A lower bound worked in full for SiF⁺, (4e, 4o)

The bond length is set to 1.57 Å. H is the Coulomb Hamiltonian of 4 electrons in the 4 natural orbitals of a ¹A₁ CASSCF/cc-pVDZ solution, with 9 inner orbitals (7 a₁, 1 b₁, 1 b₂) kept full.

Orbitals (C2v labels; outer means beyond the valence shells):
1 (b₁), 2 (b₂): F 2pπ
3 (b₁), 4 (b₂): partly outer F pπ

With E_pq = Σ_σ a†_pσ a_qσ, and leaving out the constant energy of the nuclei and inner orbitals, H = Σ h_pq E_pq + ½ Σ (pq|rs)(E_pq E_rs − δ_qr E_ps). The integrals below, rounded to whole millihartrees (mEh), define this finite model, whose lower bounds say nothing about the continuum. Those not related to them by permutation symmetry are zero.
h₁₁ = −3205, h₂₂ = −3205, h₃₃ = −1758, h₄₄ = −1758, h₁₃ = 675, h₂₄ = −675
(11|11) = 816, (22|22) = 816, (33|33) = 585, (44|44) = 585, (11|22) = 738, (11|33) = 661, (11|44) = 610, (22|33) = 610, (22|44) = 661, (33|44) = 536
(12|12) = 39, (13|13) = 182, (14|14) = 18, (23|23) = 18, (24|24) = 182, (34|34) = 24
(11|13) = −246, (11|24) = 217, (12|14) = 14, (12|23) = −14, (12|34) = −26, (13|22) = −217, (13|24) = −147, (13|33) = −173, (13|44) = −158, (14|23) = −18, (14|34) = −8, (22|24) = 246, (23|34) = 8, (24|33) = 158, (24|44) = 173

Enclose its lowest singlet energy E by a trial state and a certificate short enough to check.

Energy bounds are rounded outwards (lower ones down, upper ones up), and floors on eigenvalues and the certificate's constant are rounded down. Gaps come from the printed energies.

The determinant Φ with occupations |2200⟩ has E₀ = 2h₁₁ + 2h₂₂ + (11|11) + (22|22) + 4(11|22) − 2(12|12) = −8314. These orthogonal functions have its spin:
E₃₁E₄₂Φ, with squared norm 4 and coupling to Φ 4(13|24) − 2(14|23) = −552
E₃₁²Φ/2, with coupling to Φ (13|13) = 182, lies −2h₁₁ + 2h₃₃ − (11|11) + (33|33) − 4(11|22) + 4(22|33) + 2(12|12) − 2(23|23) = 2193 above it
E₄₂²Φ/2, with coupling to Φ (24|24) = 182
On Φ and these, H − E₀ has the lower triangle [0; −552, 10074; 182, −536, 2193; 182, −536, 0, 2193]. The coefficients 1, 0.05, −0.07, −0.07 give E ≤ −8314 − 51.9796/1.0198 ≤ −8364.97. Full CI, which is numerically exact, gives E ≤ −8366.997, so the correlation energy E₀ − E is 52.997 mEh.

On 4 electrons, H is a sum over pairs of K = (h + h′)/3 + v, where h and h′ act on the pair's two electrons and v is their repulsion. A singlet has on average 3 singlet and 3 triplet pairs. Each costs at least K's lowest eigenvalue for its spin (the D condition). The normalized pair 11 has 2×(−3205)/3 + 816 = −1320.7, and 12 has (−3205 − 3205)/3 + 738 ± 39. Here are K's blocks, as rounded lower triangles, each with a floor on its eigenvalues that was proved by exact elimination.
Singlet 11, 13, 22, 24, 33, 44: [−1320.7; −29.7, −811.3; 39.0, −19.8, −1320.7; 19.8, −44.0, 29.7, −811.3; 182.0, 73.5, 18.0, 11.3, −587.0; 18.0, −11.3, 182.0, −73.5, 24.0, −587.0] ≥ −1395.5
Singlet 12, 14, 23, 34: [−1359.7; 6.0, −1026.3; −6.0, −173.0, −1026.3; −165.0, 59.0, −59.0, −612.0] ≥ −1395.8
Triplet 12, 14, 23, 34: [−1437.7; −22.0, −1062.3; −22.0, 121.0, −1062.3; −129.0, 75.0, 75.0, −660.0] ≥ −1459.0
Triplet 13, 24: [−1175.3; −8.0, −1175.3] ≥ −1183.4
So E ≥ −3×1395.8 − 3×1459.0 = −8564.4, a gap of 372% of the correlation energy.

Holes give the Q condition. The full shell has the Fock elements F₁₁ = −3205 + 816 + 2×738 − 39 + 2×661 − 182 + 2×610 − 18 = 1390, F₂₂ = −3205 + 816 + 2×738 − 39 + 2×610 − 18 + 2×661 − 182 = 1390, F₃₃ = −1758 + 585 + 2×661 − 182 + 2×610 − 18 + 2×536 − 24 = 2217, F₄₄ = −1758 + 585 + 2×610 − 18 + 2×661 − 182 + 2×536 − 24 = 2217, F₁₃ = −472 and F₂₄ = 472, and the energy tr(h + F) = −2712. Its 4 holes have −F for h and the same repulsion, and form 3 singlet and 3 triplet pairs.
Singlet 11, 13, 22, 24, 33, 44: [−110.7; −125.4, −359.3; 39.0, −19.8, −110.7; 19.8, −44.0, 125.4, −359.3; 182.0, −22.2, 18.0, 11.3, −893.0; 18.0, −11.3, 182.0, 22.2, 24.0, −893.0] ≥ −950.8
Singlet 12, 14, 23, 34: [−149.7; 73.7, −574.3; −73.7, −173.0, −574.3; −165.0, −8.7, 8.7, −918.0] ≥ −952.1
Triplet 12, 14, 23, 34: [−227.7; 45.7, −610.3; 45.7, 121.0, −610.3; −129.0, 7.3, 7.3, −966.0] ≥ −988.8
Triplet 13, 24: [−723.3; −8.0, −723.3] ≥ −731.4
So E ≥ −2712 − 3×952.1 − 3×988.8 = −8534.7, a gap of 316%.

Subtracting squares first does better. Let γ_pq = ⟨E_pq⟩ and Γ_pq,rs = Σ_στ ⟨a†_pσ a†_qτ a_sτ a_rσ⟩ = Γ_qp,sr = Γ_rs,pq in a real state, so that ⟨H⟩ = Σ h_pq γ_pq + ½ Σ (pr|qs) Γ_pq,rs. ‖B‖² is ⟨B†B⟩ summed over any spin components, P†_pq = a†_p↑a†_q↓ + a†_q↑a†_p↓ (one term if p = q), and σ_pq = a†_p σ a_q with Pauli's matrices.
s₁ = ‖E₂₄ − 0.48E₁₃ − 0.14E₃₁ + 0.13E₄₂‖² = 0.0196γ₁₁ + 0.0169γ₂₂ + 0.2304γ₃₃ + γ₄₄ + 0.25Γ₁₃,₃₁ + 1.0169Γ₂₄,₄₂ + 0.1344Γ₁₁,₃₃ − 0.4048Γ₁₂,₃₄ − 0.9964Γ₁₄,₃₂ + 0.26Γ₂₂,₄₄
s₂ = ‖P†₂₂ + 0.59P†₁₁ + 0.1P†₄₄ + 0.07P†₃₃‖² = 1.363 − 0.3481γ₁₁ − γ₂₂ − 0.0049γ₃₃ − 0.01γ₄₄ + 0.17405Γ₁₁,₁₁ + 0.5Γ₂₂,₂₂ + 0.00245Γ₃₃,₃₃ + 0.005Γ₄₄,₄₄ + 0.59Γ₁₁,₂₂ + 0.0413Γ₁₁,₃₃ + 0.059Γ₁₁,₄₄ + 0.07Γ₂₂,₃₃ + 0.1Γ₂₂,₄₄ + 0.007Γ₃₃,₄₄
s₃ = ‖σ₂₄ − 0.36σ₂₂ − 0.07σ₄₂‖² = 0.4035γ₂₂ + 3γ₄₄ − 2.16γ₂₄ − 0.3888Γ₂₂,₂₂ − 2.0098Γ₂₄,₂₄ − 1.0049Γ₂₄,₄₂ + 2.0088Γ₂₂,₂₄ + 0.42Γ₂₂,₄₄
s₄ = ‖E₁₃ + 0.27E₄₄ − 0.09E₄₂ + 0.08E₃₁‖² = 0.0064γ₁₁ + 0.0081γ₂₂ + γ₃₃ + 0.0729γ₄₄ − 0.0486γ₂₄ + 1.0064Γ₁₃,₃₁ + 0.0081Γ₂₄,₄₂ + 0.0729Γ₄₄,₄₄ + 0.16Γ₁₁,₃₃ − 0.18Γ₁₂,₃₄ − 0.0144Γ₁₄,₃₂ + 0.5832Γ₁₄,₃₄ − 0.0486Γ₂₄,₄₄
s₅ = ‖E₁₄ + 0.14E₂₁‖² = 0.0196γ₁₁ + γ₄₄ + 0.0196Γ₁₂,₂₁ + Γ₁₄,₄₁ + 0.28Γ₁₁,₂₄
s₆ = ‖E₂₃ + 0.35E₁₂ − 0.3E₃₄ − 0.12E₂₁‖² = 0.0144γ₁₁ + 0.1225γ₂₂ + γ₃₃ + 0.09γ₄₄ − 0.24γ₁₃ + 0.1369Γ₁₂,₂₁ + Γ₂₃,₃₂ + 0.09Γ₃₄,₄₃ − 0.084Γ₁₁,₂₂ − 0.24Γ₁₂,₂₃ + 0.7Γ₁₃,₂₂ + 0.072Γ₁₃,₂₄ − 0.21Γ₁₄,₂₃ − 0.6Γ₂₄,₃₃
s₇ = ‖P†₁₁ − 0.59P†₂₂ + 0.07P†₃₃ − 0.02P†₄₄‖² = 1.3534 − γ₁₁ − 0.3481γ₂₂ − 0.0049γ₃₃ − 0.0004γ₄₄ + 0.5Γ₁₁,₁₁ + 0.17405Γ₂₂,₂₂ + 0.00245Γ₃₃,₃₃ + 0.0002Γ₄₄,₄₄ − 0.59Γ₁₁,₂₂ + 0.07Γ₁₁,₃₃ − 0.02Γ₁₁,₄₄ − 0.0413Γ₂₂,₃₃ + 0.0118Γ₂₂,₄₄ − 0.0014Γ₃₃,₄₄
s₈ = ‖P†₁₂ + 0.12P†₁₄ − 0.08P†₃₄‖² = 2.0416 − 1.0144γ₁₁ − γ₂₂ − 0.0064γ₃₃ − 0.0208γ₄₄ + 0.0192γ₁₃ − 0.24γ₂₄ + Γ₁₂,₁₂ + Γ₁₂,₂₁ + 0.0144Γ₁₄,₁₄ + 0.0144Γ₁₄,₄₁ + 0.0064Γ₃₄,₃₄ + 0.0064Γ₃₄,₄₃ + 0.24Γ₁₂,₁₄ − 0.16Γ₁₂,₃₄ + 0.24Γ₁₂,₄₁ − 0.16Γ₁₂,₄₃ − 0.0192Γ₁₄,₃₄ − 0.0192Γ₁₄,₄₃
s₉ = ‖E₃₄ − 0.98E₁₂ + 0.64E₂₃ − 0.08E₂₁‖² = 0.0064γ₁₁ + 0.9604γ₂₂ + 0.4096γ₃₃ + γ₄₄ − 0.1024γ₁₃ + 0.9668Γ₁₂,₂₁ + 0.4096Γ₂₃,₃₂ + Γ₃₄,₄₃ + 0.1568Γ₁₁,₂₂ − 0.1024Γ₁₂,₂₃ − 1.2544Γ₁₃,₂₂ − 0.16Γ₁₃,₂₄ − 1.96Γ₁₄,₂₃ + 1.28Γ₂₄,₃₃
s₁₀ = ‖P†₁₁ − 0.21P†₁₃ + 0.07P†₃₃‖² = 1.0931 − 1.0441γ₁₁ − 0.049γ₃₃ + 0.4494γ₁₃ + 0.5Γ₁₁,₁₁ + 0.0441Γ₁₃,₁₃ + 0.0441Γ₁₃,₃₁ + 0.00245Γ₃₃,₃₃ − 0.42Γ₁₁,₁₃ + 0.07Γ₁₁,₃₃ − 0.0294Γ₁₃,₃₃

In ⟨H⟩ − 476s₁ − 237s₂ − 44.6s₃ − 348s₄ − 105.4s₅ − 93s₆ − 179s₇ − 103s₈ − 74s₉ − 136.7s₁₀, these coefficients change:
constant: −1.363×237 − 1.3534×179 − 2.0416×103 − 1.0931×136.7 ≥ −925.01
γ₁₁: −3205 − 0.0196×476 + 0.3481×237 − 0.0064×348 − 0.0196×105.4 − 0.0144×93 + 179 + 1.0144×103 − 0.0064×74 + 1.0441×136.7 ≈ −2711.72
γ₂₂: −3205 − 0.0169×476 + 237 − 0.4035×44.6 − 0.0081×348 − 0.1225×93 + 0.3481×179 + 103 − 0.9604×74 ≈ −2914.01
γ₃₃: −1758 − 0.2304×476 + 0.0049×237 − 348 − 93 + 0.0049×179 + 0.0064×103 − 0.4096×74 + 0.049×136.7 ≈ −2329.58
γ₄₄: −1758 − 476 + 0.01×237 − 3×44.6 − 0.0729×348 − 105.4 − 0.09×93 + 0.0004×179 + 0.0208×103 − 74 ≈ −2576.36
γ₁₃: 1350 + 0.24×93 − 0.0192×103 + 0.1024×74 − 0.4494×136.7 ≈ 1316.49
γ₂₄: −1350 + 2.16×44.6 + 0.0486×348 + 0.24×103 ≈ −1212.03
Γ₁₁,₁₁: 408 − 0.17405×237 − 0.5×179 − 0.5×136.7 ≈ 208.9
Γ₁₂,₁₂: 738 − 103 = 635
Γ₁₂,₂₁: 39 − 0.0196×105.4 − 0.1369×93 − 103 − 0.9668×74 ≈ −150.34
Γ₁₃,₁₃: 661 − 0.0441×136.7 ≈ 654.97
Γ₁₃,₃₁: 182 − 0.25×476 − 1.0064×348 − 0.0441×136.7 ≈ −293.26
Γ₁₄,₁₄: 610 − 0.0144×103 ≈ 608.52
Γ₁₄,₄₁: 18 − 105.4 − 0.0144×103 ≈ −88.88
Γ₂₂,₂₂: 408 − 0.5×237 + 0.3888×44.6 − 0.17405×179 ≈ 275.69
Γ₂₃,₃₂: 18 − 93 − 0.4096×74 ≈ −105.31
Γ₂₄,₂₄: 661 + 2.0098×44.6 ≈ 750.64
Γ₂₄,₄₂: 182 − 1.0169×476 + 1.0049×44.6 − 0.0081×348 ≈ −260.04
Γ₃₃,₃₃: 292.5 − 0.00245×237 − 0.00245×179 − 0.00245×136.7 ≈ 291.15
Γ₃₄,₃₄: 536 − 0.0064×103 ≈ 535.34
Γ₃₄,₄₃: 24 − 0.09×93 − 0.0064×103 − 74 ≈ −59.03
Γ₄₄,₄₄: 292.5 − 0.005×237 − 0.0729×348 − 0.0002×179 = 265.91
Γ₁₁,₁₃: −492 + 0.42×136.7 ≈ −434.59
Γ₁₁,₂₂: 39 − 0.59×237 + 0.084×93 + 0.59×179 − 0.1568×74 ≈ 0.99
Γ₁₁,₂₄: 28 − 0.28×105.4 ≈ −1.51
Γ₁₁,₃₃: 182 − 0.1344×476 − 0.0413×237 − 0.16×348 − 0.07×179 − 0.07×136.7 ≈ 30.46
Γ₁₁,₄₄: 18 − 0.059×237 + 0.02×179 ≈ 7.6
Γ₁₂,₁₄: 434 − 0.24×103 = 409.28
Γ₁₂,₂₃: −28 + 0.24×93 + 0.1024×74 ≈ 1.9
Γ₁₂,₃₄: −294 + 0.4048×476 + 0.18×348 + 0.16×103 ≈ −22.2
Γ₁₂,₄₁: 28 − 0.24×103 = 3.28
Γ₁₂,₄₃: −36 + 0.16×103 = −19.52
Γ₁₃,₂₂: −28 − 0.7×93 + 1.2544×74 ≈ −0.27
Γ₁₃,₂₄: −52 − 0.072×93 + 0.16×74 ≈ −46.86
Γ₁₃,₃₃: −346 + 0.0294×136.7 ≈ −341.98
Γ₁₄,₂₃: −52 + 0.21×93 + 1.96×74 = 112.57
Γ₁₄,₃₂: −294 + 0.9964×476 + 0.0144×348 ≈ 185.3
Γ₁₄,₃₄: −316 − 0.5832×348 + 0.0192×103 ≈ −516.98
Γ₁₄,₄₃: −16 + 0.0192×103 ≈ −14.02
Γ₂₂,₂₄: 492 − 2.0088×44.6 ≈ 402.41
Γ₂₂,₃₃: 18 − 0.07×237 + 0.0413×179 ≈ 8.8
Γ₂₂,₄₄: 182 − 0.26×476 − 0.1×237 − 0.42×44.6 − 0.0118×179 ≈ 13.7
Γ₂₄,₃₃: 16 + 0.6×93 − 1.28×74 = −22.92
Γ₂₄,₄₄: 346 + 0.0486×348 ≈ 362.91
Γ₃₃,₄₄: 24 − 0.007×237 + 0.0014×179 ≈ 22.59
Sharing each, unrounded, among its equal moments gives new integrals, and a new K.
Singlet 11, 13, 22, 24, 33, 44: [−1390.02; 3.00, −1318.72; 0.99, −0.19, −1391.30; −1.07, −41.43, −1.13, −1339.53; 30.46, 68.48, 8.80, −16.21, −970.76; 7.60, −11.31, 13.70, −29.06, 22.59, −1185.75] ≥ −1392.46
Singlet 12, 14, 23, 34: [−1390.59; 4.27, −1243.06; 3.36, 148.93, −1243.18; −20.86, −46.08, −36.01, −1159.00] ≥ −1392.46
Triplet 12, 14, 23, 34: [−1089.90; 0.99, −1065.29; −1.47, −36.36, −1032.56; −1.34, −32.06, 52.01, −1040.94] ≥ −1089.95
Triplet 13, 24: [−732.21; −5.43, −819.44] ≥ −819.78
So E ≥ −925.01 − 3×1392.46 − 3×1089.95 = −8372.24, a gap of 9.9%, and with the short trial state −8372.24 ≤ E ≤ −8364.97.

What each square buys, with the weights optimized afresh each time:
square | E ≥ with those up to it | E ≥ with all but it
s₁ | −8495.2 | −8482.0
s₂ | −8455.8 | −8453.8
s₃ | −8436.7 | −8412.7
s₄ | −8430.1 | −8390.5
s₅ | −8427.4 | −8381.2
s₆ | −8427.1 | −8389.7
s₇ | −8420.5 | −8406.1
s₈ | −8402.2 | −8397.4
s₉ | −8390.4 | −8402.2
s₁₀ | −8372.1 | −8390.4

A semidefinite program over all squares of aa, a†a† and a†a (DQG) certifies −8367.629 (a gap of 1.2%, in 0.06 s). Adding T1 and T2′, the sums of two squares of cubic operators whose three-electron terms cancel, gives −8367.129 (a gap of 0.25%, in 0.2 s).